Local energies for the Bose–Hubbard model on a ring of eight sites

The bonds ⟨ij⟩ are 1–2, 1–8, 2–3, 3–4, 4–5, 5–6, 6–7, 7–8. N bosons have H = −Σ t(bᵢ†bⱼ + bⱼ†bᵢ) + Σ U nᵢ(nᵢ − 1)/2. Enclose the lowest eigenvalue E₀ for
  (a) N = 2; t = 3; U = 2
  (b) N = 2; t = 1; U = 8
  (c) N = 2; t = 1; U = 1

Bounds are rounded outwards (lower ones down, upper ones up). Percentages come from the rounded numbers as printed.

(a) Use the symmetric wavefunction ψ of the N positions, labelled by the sites' occupations. A hop from a site with n bosons then carries a factor n. No off-diagonal element is positive, so by Perron–Frobenius some ground state is nonnegative and has every symmetry. Up to the site permutations (1 2 3 4 5 6 7 8) and (1 3)(4 8)(5 7), the amplitudes (with their weights) are ψ₁ on 20000000 (8), ψ₂ on 11000000 (16), ψ₃ on 10100000 (16), ψ₄ on 10010000 (16), ψ₅ on 10001000 (8). The weight w counts the configurations that share an amplitude, times N!/Π nᵢ!. H is symmetric for the squared norm Σ wψ², and ⟨H⟩ = Σ wψ(Hψ)/Σ wψ². On the amplitudes, H acts as
  (Hψ)₁ = 2ψ₁ − 12ψ₂
  (Hψ)₂ = −6ψ₁ − 6ψ₃
  (Hψ)₃ = −6ψ₂ − 6ψ₄
  (Hψ)₄ = −6ψ₃ − 6ψ₅
  (Hψ)₅ = −12ψ₄
The row sums are −10, −12, −12, −12, −12, so E₀ ≥ −12 (Gershgorin).

For any positive ψ, the lowest level is a weighted average of the entry-by-entry ratios Hψ/ψ, as the overlap of ψ with that nonnegative ground state shows. So the least ratio is a lower bound (Barta), while ⟨H⟩ is an upper bound. ψ = (47, 54, 59, 62, 63) gives Hψ = (−554, −636, −696, −732, −744), with ratios of about −11.79, −11.78, −11.80, −11.81, −11.81. The least gives E₀ ≥ −248/21 ≥ −11.8096, and ⟨H⟩ = (−208304 − 549504 − 657024 − 726144 − 374976)/(17672 + 46656 + 55696 + 61504 + 31752) ≤ −11.7964.

Hence −11.8096 ≤ E₀ ≤ −11.7964, a gap of 0.11% of the trial energy's depth below the best unsymmetrized configuration (at 0). Numerically (uncertified) E₀ ≈ −11.7965, so the lower bound has over 99% of the slack.

(b) Now
  (Hψ)₁ = 8ψ₁ − 4ψ₂
  (Hψ)₂ = −2ψ₁ − 2ψ₃
  (Hψ)₃ = −2ψ₂ − 2ψ₄
  (Hψ)₄ = −2ψ₃ − 2ψ₅
  (Hψ)₅ = −4ψ₄
The row sums are 4, −4, −4, −4, −4, so E₀ ≥ −4.

ψ = (4, 10, 15, 18, 19) gives Hψ = (−8, −38, −56, −68, −72), with ratios of about −2, −3.8, −3.73, −3.78, −3.79. The least gives E₀ ≥ −19/5 = −3.8, and ⟨H⟩ = (−256 − 6080 − 13440 − 19584 − 10944)/(128 + 1600 + 3600 + 5184 + 2888) = −6288/1675 ≤ −3.7540.

ψ = (14, 41, 63, 77, 82) gives Hψ = (−52, −154, −236, −290, −308), with ratios of about −3.71, −3.76, −3.75, −3.77, −3.76. The least gives E₀ ≥ −290/77 ≥ −3.7663, and ⟨H⟩ = (−5824 − 101024 − 237888 − 357280 − 202048)/(1568 + 26896 + 63504 + 94864 + 53792) ≤ −3.7571.

Hence −3.7663 ≤ E₀ ≤ −3.7571, a gap of 0.24% of the trial energy's depth below the best unsymmetrized configuration (at 0). Numerically E₀ ≈ −3.75718, so the lower bound has over 99% of the slack.

(c) Now
  (Hψ)₁ = ψ₁ − 4ψ₂
  (Hψ)₂ = −2ψ₁ − 2ψ₃
  (Hψ)₃ = −2ψ₂ − 2ψ₄
  (Hψ)₄ = −2ψ₃ − 2ψ₅
  (Hψ)₅ = −4ψ₄
The row sums are −3, −4, −4, −4, −4, so E₀ ≥ −4.

ψ = (57, 70, 80, 86, 88) gives Hψ = (−223, −274, −312, −336, −344), with ratios of about −3.91, −3.91, −3.9, −3.91, −3.91. The least gives E₀ ≥ −137/35 ≥ −3.9143, and ⟨H⟩ = (−101688 − 306880 − 399360 − 462336 − 242176)/(25992 + 78400 + 102400 + 118336 + 61952) ≤ −3.9073.

Hence −3.9143 ≤ E₀ ≤ −3.9073, a gap of 0.18% of the trial energy's depth below the best unsymmetrized configuration (at 0). Numerically E₀ ≈ −3.90731, so the lower bound has over 99% of the slack.